A bound from hypervirial identities for a cubic potential on the line

A particle on the line has H = −d²/dx² + V with V = 2|x|³ (ħ²/2m = 1). E₀ is its lowest energy among odd states. Bound E₀ from below using only the relations between the moments of an eigenstate.

Bounds are rounded outwards (lower ones down, upper ones up). Gaps and percentages come from the rounded numbers as printed.

Writing ψ = xf(|x|) makes f a radial function in 3 dimensions, with ∇²f = f″ + 2f′/x and weight x². Below, x stands for |x|.

In an eigenstate the commutator of H with xⁿ⁺¹ d/dx averages to zero. Eliminating f′² by the equation of motion leaves E⟨xⁿ⟩ = ⟨xⁿV + xⁿ⁺¹V′/(2n + 2)⟩ − (n(n − 1)/4)⟨xⁿ⁻²⟩. A combination of these reads E⟨w⟩ = ⟨wU⟩, and if its weight w(x) is positive then E ≥ inf U.

Here
  n = 1: E⟨x⟩ = ⟨7x⁴/2⟩
  n = 2: E⟨x²⟩ = ⟨3x⁵ − 1/2⟩
  n = 3: E⟨x³⟩ = ⟨11x⁶/4 − 3x/2⟩
The weight w = x³ − 29x²/12 + 3x/2 = x(x − 29/24)² + 23x/576 gives wU = 11x⁶/4 − 29x⁵/4 + 21x⁴/4 − 3x/2 + 29/24, and
  x(12x² − 29x + 18)(U − 2) = 33x⁶ − 87x⁵ + 63x⁴ − 24x³ + 58x² − 54x + 29/2 = (x − 1/2)²[(x − 4/3)²(33x² + 34x + 67/4) + 16(x − 919/1152)² + 8495/82944] + 8(x − 23/32)² + 45/128 ≥ 0
so E₀ ≥ 2.

Upper bound. The mean energy of any trial state is at least E₀. The state f = e^(−a²x²/2) has ⟨xⁿ⁺²⟩/⟨xⁿ⟩ = (n + 3)/(2a²) and ⟨x⟩ = 2/(√π·a), and kinetic energy 3a²/2. So ⟨H⟩ = 3a²/2 + 8/(√π·a³), which has a minimum near a = 1.35, and a = 4/3 gives E₀ ≤ 8/3 + 27/(8√π) < 4.571.

So 2.000 ≤ E₀ ≤ 4.571, a gap of 56% of the height above the bottom of the well. Numerically (uncertified) E₀ ≈ 4.5530. On the same scale the lower bound misses it by 56%, and the upper by 0.40%.